Three-index conditions on a few orbitals: NCN⁺, (9e, 10o)

The model geometry is linear, with these bond lengths in Å: each C–N 1.23. H is the Coulomb Hamiltonian of 9 electrons in the 10 natural orbitals of a ²B₃g CASSCF/cc-pVDZ solution, with 5 inner orbitals (3 ag, 2 b₁u) kept full. This finite model is defined by its integrals in double precision, and its lower bounds say nothing about the continuum.

Orbitals (D2h labels; main atomic weights):
1 (ag): σ(C–N); N 2p 60%, C 2s 38%
2 (b₁u): σ(C–N); N 2p 58%, C 2p 38%
3 (b₂u): π(C–N); N 2p 53%, C 2p 46%
4 (b₃u): π(C–N); N 2p 52%, C 2p 47%
5 (b₃g): nonbonding π; N 2p 99%
6 (b₂g): nonbonding π; N 2p 97%
7 (b₂u): π*(C–N); C 2p 54%, N 2p 45%
8 (ag): σ*(C–N); C 2s 56%, N 2p 30%
9 (b₃u): π*(C–N); C 2p 50%, N 2p 47%
10 (b₁u): σ*(C–N); C 2p 44%, N 2p 26%

The determinant Φ with occupations |2222100000⟩ and unpaired spins up lies at −146.2036 hartree. E is H's lowest doublet eigenvalue, in millihartree (mEh) from there, and −E will be called the correlation energy. On which orbitals must T1 and T2′ be imposed to mend the DQG lower bound?

Energy bounds are rounded outwards (lower ones down, upper ones up). The gaps and percentages that follow come from the printed numbers.

⟨H⟩ is linear in the one- and two-electron density matrices (the moments), so its minimum under conditions that every state obeys is a lower bound, here certified in interval arithmetic. The minimizing moments are called the optimum. With annihilators a, occupations n = a†a and their total N, ⟨B†B⟩ ≥ 0 for any linear combination B of monomials aa (D), a†a† (Q) or a†a (G). For aaa (T1) or a†aa (T2), the three-electron terms cancel in ⟨B†B + BB†⟩ ≥ 0. T2′ is ⟨B†B + CC†⟩ ≥ 0, where C is of type a†aa and B adds single annihilators to it. With S_z = S = 1/2, the sum rules are ⟨X(N↑ − 5)⟩ = ⟨X(N↓ − 4)⟩ = ⟨XS₊⟩ = 0 for X = 1 or a†a.

Full CI (3,460 ²B₃g functions) gives a state Ψ with the leading weights |2222100000⟩ 0.840, |2220120000⟩ 0.037, |2211210000⟩ 0.025, |2212101000⟩ 0.022, |2221011000⟩ 0.0078, |2202102000⟩ 0.0069 and occupations 1.980, 1.972, 1.905, 1.836, 1.021, 0.138, 0.072, 0.033, 0.030, 0.013. Another doublet lies only about 16 mEh higher, so an optimum may resemble a mixture of states more than Ψ. Ψ proves E ≤ −237.19 and is numerically exact, so a lower bound's gap to that is its own slack. DQG gives E ≥ −289.3 in 0.6 s, a gap of 52.11 mEh, or 22% of the correlation energy.

Restricted to k orbitals, T1 and T2′ are matrices with one row for each operator, or C(2k,3) + 2k C(2k,2) + 2k rows. The DQG optimum, with (uncertified) occupations 1.966, 1.965, 1.823, 1.826, 0.757, 0.469, 0.073, 0.041, 0.064, 0.016, violates them by over 10⁻⁵ on 9 of the 45 pairs, 75 of the 120 triples and 193 of the 210 quadruples of orbitals. An eigenvalue is the least value of a condition's mean square over B with coefficients of norm 1. Each line below adds the conditions on one of the most violated sets to DQG, or on all sets of a size at once, as separate matrices.
orbitals | rows | lowest eigenvalue | E ≥ | DQG gap closed
{4,6} | 32 | −0.025 | −288.9 | 0.8%
{3,5} | 32 | −0.023 | −289.0 | 0.6%
{3,5,7} | 116 | −0.030 | −286.5 | 5.4%
{4,6,9} | 116 | −0.029 | −286.4 | 5.6%
{4,5,6} | 116 | −0.028 | −288.6 | 1.3%
{3,4,5,6} | 288 | −0.033 | −287.4 | 3.6%
{1,3,5,7} | 288 | −0.030 | −286.1 | 6.1%
{2,3,5,7} | 288 | −0.030 | −286.5 | 5.4%
{3,4,5,7} | 288 | −0.030 | −286.3 | 5.8%
all pairs | 1440 | – | −288.8 | 1.0%

Now grow the best of those quadruples, 1 [σ(C–N)], 3 [π(C–N)], 5 [nonbonding π] and 7 [π*(C–N)], by adding each time the orbital that exposes the lowest eigenvalue. The DQG optimum violates T1 on the set. For B = a₇↑a₅↑a₃↑ (braces are anticommutators), {B†, B} = n₃↑n₅↑n₇↑ + (1−n₃↑)(1−n₅↑)(1−n₇↑) = 1 − n₃↑ − n₅↑ − n₇↑ + n₃↑n₅↑ + n₃↑n₇↑ + n₅↑n₇↑ has the mean 0.002 in Ψ, but −0.030 in that optimum.
The DQG optimum violates T2′ on the set. Take B₁ = a†₃↓a₇↑a₅↑ and B₂ = a†₅↓a₇↑a₃↑.
rounded mean of | Ψ | DQG
{B₁†, B₁} = (1−n₃↓)n₅↑n₇↑ + n₃↓(1−n₅↑)(1−n₇↑) = n₃↓ − n₃↓n₅↑ − n₃↓n₇↑ + n₅↑n₇↑ | 0.012 | 0.308
{B₂†, B₂} = n₃↑(1−n₅↓)n₇↑ + (1−n₃↑)n₅↓(1−n₇↑) | 0.014 | 0.011
{B₁†, B₂} = −[n₇↑ + (1−n₇↑)]a†₅↑a†₅↓a₃↓a₃↑ = −a†₅↑a†₅↓a₃↓a₃↑ | 0.002 | 0.086
In the last column the cross term's size exceeds the Cauchy–Schwarz limit √(0.308×0.011) = 0.058. For B = B₁ − 3B₂, ⟨B†B + BB†⟩ = 0.308 + 9×0.011 − 6×0.086 = −0.109, against 0.126 in Ψ. With 288 rows on {1,3,5,7} (0.8 s), E ≥ −286.1: 6.1% of the DQG gap is closed.

Adding orbital 2, 4, 6, 8, 9 or 10 would expose an eigenvalue of −0.0059, −0.0055, −0.0089, −0.011, −0.0076 or −0.0011, so 8 [σ*(C–N)] is next. The previous optimum violates T1 on the enlarged set. Take B₁ = a₇↓a₇↑a₁↑ and B₂ = a₈↓a₈↑a₁↑.
rounded mean of | Ψ | optimum
{B₁†, B₁} = n₁↑n₇↑n₇↓ + (1−n₁↑)(1−n₇↑)(1−n₇↓) = 1 − n₁↑ − n₇↑ − n₇↓ + n₁↑n₇↑ + n₁↑n₇↓ + n₇↑n₇↓ | 0.0148 | 0.0116
{B₂†, B₂} = n₁↑n₈↑n₈↓ + (1−n₁↑)(1−n₈↑)(1−n₈↓) | 0.0044 | 0.0016
{B₁†, B₂} = [n₁↑ + (1−n₁↑)]a†₇↑a†₇↓a₈↓a₈↑ = a†₇↑a†₇↓a₈↓a₈↑ | 0.0026 | 0.0083
In the last column the cross term's size exceeds the Cauchy–Schwarz limit √(0.0116×0.0016) = 0.0043. For B = B₁ − 2B₂, ⟨B†B + BB†⟩ = 0.0116 + 4×0.0016 − 4×0.0083 = −0.0152, against 0.0220 in Ψ.
The previous optimum violates T2′ on the enlarged set. Take B₁ = a†₃↑a₇↑a₁↓ and B₂ = a†₁↑a₈↑a₁↓.
rounded mean of | Ψ | optimum
{B₁†, B₁} = n₁↓(1−n₃↑)n₇↑ + (1−n₁↓)n₃↑(1−n₇↑) = n₃↑ − n₁↓n₃↑ + n₁↓n₇↑ − n₃↑n₇↑ | 0.0246 | 0.0271
{B₂†, B₂} = (1−n₁↑)n₁↓n₈↑ + n₁↑(1−n₁↓)(1−n₈↑) | 0.0105 | 0.0032
{B₁†, B₂} = −[n₁↓ + (1−n₁↓)]a†₁↑a†₇↑a₈↑a₃↑ = −a†₁↑a†₇↑a₈↑a₃↑ | −0.0090 | −0.0141
In the last column the cross term's size exceeds the Cauchy–Schwarz limit √(0.0271×0.0032) = 0.0093. For B = B₁ + 2B₂, ⟨B†B + BB†⟩ = 0.0271 + 4×0.0032 − 4×0.0141 = −0.0165, against 0.0306 in Ψ. With 580 rows on {1,3,5,7,8} (0.9 s), E ≥ −284.3: 9.6% of the DQG gap is closed.

Adding orbital 2, 4, 6, 9 or 10 would expose an eigenvalue of −0.0087, −0.0071, −0.0075, −0.0087 or −0.0035, so 2 [σ(C–N)] is next. The previous optimum violates T1 on the enlarged set. Take B₁ = a₈↑a₅↑a₂↑ and B₂ = a₈↑a₇↑a₁↑.
rounded mean of | Ψ | optimum
{B₁†, B₁} = n₂↑n₅↑n₈↑ + (1−n₂↑)(1−n₅↑)(1−n₈↑) = 1 − n₂↑ − n₅↑ − n₈↑ + n₂↑n₅↑ + n₂↑n₈↑ + n₅↑n₈↑ | 0.0080 | 0.0008
{B₂†, B₂} = n₁↑n₇↑n₈↑ + (1−n₁↑)(1−n₇↑)(1−n₈↑) | 0.0038 | 0.0001
{B₁†, B₂} = [n₈↑ + (1−n₈↑)]a†₂↑a†₅↑a₇↑a₁↑ = a†₂↑a†₅↑a₇↑a₁↑ | 0.0001 | 0.0023
In the last column the cross term's size exceeds the Cauchy–Schwarz limit √(0.0008×0.0001) = 0.0003. For B = B₁ − B₂, ⟨B†B + BB†⟩ = 0.0008 + 0.0001 − 2×0.0023 = −0.0037, against 0.0116 in Ψ.
The previous optimum violates T2′ on the enlarged set. Take B₁ = a†₇↑a₃↓a₂↓, B₂ = a†₁↑a₈↓a₂↓ and B₃ = a†₂↑a₈↓a₁↓, with {B₁†, B₃} = 0.
rounded mean of | Ψ | optimum
{B₁†, B₁} = n₂↓n₃↓(1−n₇↑) + (1−n₂↓)(1−n₃↓)n₇↑ = n₇↑ + n₂↓n₃↓ − n₂↓n₇↑ − n₃↓n₇↑ | 0.8991 | 0.8726
{B₂†, B₂} = (1−n₁↑)n₂↓n₈↓ + n₁↑(1−n₂↓)(1−n₈↓) | 0.0077 | 0.0043
{B₃†, B₃} = n₁↓(1−n₂↑)n₈↓ + (1−n₁↓)n₂↑(1−n₈↓) | 0.0053 | 0.0031
{B₁†, B₂} = −[n₂↓ + (1−n₂↓)]a†₁↑a†₃↓a₈↓a₇↑ = −a†₁↑a†₃↓a₈↓a₇↑ | −0.0259 | −0.0500
{B₂†, B₃} = −[n₈↓ + (1−n₈↓)]a†₂↑a†₂↓a₁↓a₁↑ = −a†₂↑a†₂↓a₁↓a₁↑ | −0.0021 | −0.0037
For B = B₁ + 11B₂ + 9B₃, the last column gives ⟨B†B + BB†⟩ = 0.8726 + 121×0.0043 + 81×0.0031 − 22×0.0500 − 198×0.0037 = −0.1886, against 1.2745 in Ψ. With 1,024 rows on {1,2,3,5,7,8} (1.3 s), E ≥ −281.4: 15% of the DQG gap is closed.

Adding orbital 4, 6, 9 or 10 would expose an eigenvalue of −0.0089, −0.0076, −0.0090 or −0.0063, so 9 [π*(C–N)] is next. With 1,652 rows on {1,2,3,5,7,8,9} (1.6 s), E ≥ −279.1: 20% of the DQG gap is closed.

Adding orbital 4, 6 or 10 would expose an eigenvalue of −0.013, −0.016 or −0.0076, so 6 [nonbonding π] is next. With 2,496 rows on {1,2,3,5,6,7,8,9} (2.7 s), E ≥ −275.8: 26% of the DQG gap is closed.

Adding orbital 4 or 10 would expose an eigenvalue of −0.032 or −0.0090, so 4 [π(C–N)] is next. With 3,588 rows on {1,2,3,4,5,6,7,8,9} (5.8 s), E ≥ −256.50: 63% of the DQG gap is closed.

Orbital 10 [σ*(C–N)] comes last. With 4,960 rows on {1,2,3,4,5,6,7,8,9,10} (13 s), E ≥ −240.98: 93% of the DQG gap is closed, and 3.79 mEh (1.6% of the correlation energy) is left.

So 9 of the 10 orbitals, with 72% of the rows, bring 68% of what all 10 gain.